Nucleation of superconductivity at a surface in a stepped magnetic field

The linearized Ginzburg–Landau operator H = −∂²/∂x² + (−i∂/∂y − A(x))² acts in the continuum half-plane, with ∂ψ/∂x = 0 at x = 0. The field B = A′ is 0 for 0 < x < 1.5, 2 for 1.5 < x < 3 and 1 for x > 3, and A(0) = 0. Enclose E, the bottom of the spectrum.

Bounds are rounded outwards (lower ones down, upper ones up), and the least values of G and the parabolas' minima are rounded down. Gaps come from the printed numbers.

Here A = 0, 2x − 3 and x in turn. For ψ = e^(iky)f(x), the potential for f is (A − k)², with lowest level E(k).

From above, take f = 15 − 2x − x² on 0 < x < 3, and 0 elsewhere.
x | ∫f² | ∫f′² | ∫Af² | ∫A²f²
0 to 1.5 | 39573/160 | 39/2 | 0 | 0
1.5 to 3 | 8523/160 | 129/2 | 2727/64 | 59697/1120
The best k is ⟨A⟩ ≈ 0.1417, with energy 0.2794 + 0.1773 − 0.0201, so E ≤ 0.437.

At k = 0.1, for any continuous F, expanding ∫(f′ + Ff)² ≥ 0 bounds E(k) by the least of G = F′ − F² + (A − 0.1)².
x | F | G | least
0 to 0.25 | 0.32x | 0.33 − 0.1024x² | 0.323
0.25 to 0.5 | 0.32x | 0.33 − 0.1024x² | 0.304
0.5 to 0.75 | −0.02 + 0.36x | 0.3696 + 0.0144x − 0.1296x² | 0.307
0.75 to 1 | −0.08 + 0.44x | 0.4436 + 0.0704x − 0.1936x² | 0.320
1 to 1.25 | −0.2 + 0.56x | 0.53 + 0.224x − 0.3136x² | 0.320
1.25 to 1.5 | −0.45 + 0.76x | 0.5675 + 0.684x − 0.5776x² | 0.293
1.5 to 1.75 | −0.87 + 1.04x | 9.8931 − 10.5904x + 2.9184x² | 0.297
1.75 to 2 | −0.94 + 1.08x | 9.8064 − 10.3696x + 2.8336x² | 0.319
2 to 2.25 | −0.78 + x | 10.0016 − 10.84x + 3x² | 0.321
2.25 to 2.5 | 0.3 + 0.52x | 10.04 − 12.712x + 3.7296x² | 0.319
2.5 to 2.75 | 3.5 − 0.76x | −3.4 − 7.08x + 3.4224x² | 0.290
2.75 to 3 | 10.98 − 3.48x | −114.4304 + 64.0208x − 8.1104x² | 0.291
above 3 | −2.46 + x | −5.0416 + 4.72x | 9.118
The boundary term has the right sign, as F(0) = 0 ≥ 0, so E(0.1) ≥ 0.290, against an uncertified estimate of 0.372.

Outside −2.5 ≤ k ≤ 5.5, |A − k| ≥ 2.5 for 0 ≤ x ≤ 3. Any zero of A − k then has 2.5 magnetic lengths of uniform field on each side. Cut out with Neumann ends, that oscillator starts above 0.98|B|, and the potential is higher everywhere else, so E(k) ≥ 0.98. In between, E(k) − k² is a minimum of functions linear in k, so it's concave and lies above its chords. Fine step potentials bound E(k) at each node:
k | E(k) ≥ | parabola below E back to the last node (rounded) | its minimum
−2.5 | 6.801 | – | –
0 | 0.377 | k² − 0.0696k + 0.3770 | 0.377 at 0
0.1 | 0.371 | k² − 0.1600k + 0.3770 | 0.370 at 0.08
0.7 | 0.704 | k² − 0.2450k + 0.3855 | 0.370 at 0.12
2 | 1.731 | k² − 1.9100k + 1.5510 | 0.638 at 0.96
3.9 | 1.073 | k² − 6.2463k + 10.2236 | 0.469 at 3.12
5.5 | 1.000 | k² − 9.44563k + 22.70094 | 0.395 at 4.72
The weakest stretch, 0.1 to 0.7, gives E ≥ 0.370.

Finite elements at k = 0.08 give E ≤ 0.371359. Adding nodes where the bound is weakest, with each E(k) bounded to five places:
nodes | weakest k | lower | gap/max abs(B) | seconds
2 | 1.86 | −13 | 6.7 | 0.6
4 | 0.31 | −1.2 | 0.79 | 1
7 | 0.08 | 0.37119 | 8.5e-5 | 2
9 | 0.08 | 0.371326 | 1.7e-5 | 2
With 9 nodes, the parabolas stay above the unrounded upper bound outside [0, 0.1], so any minimizing k lies there.

At k = 0.08, ⟨x⟩ ≈ 0.79, ⟨(A − k)²⟩ ≈ 0.0817 and E″ ≈ 1.8, and the regions hold 0.8785, 0.1213 and 1.8e-4 of the state (uncertified). The band dips at least 0.628 below the bulk Landau level 1.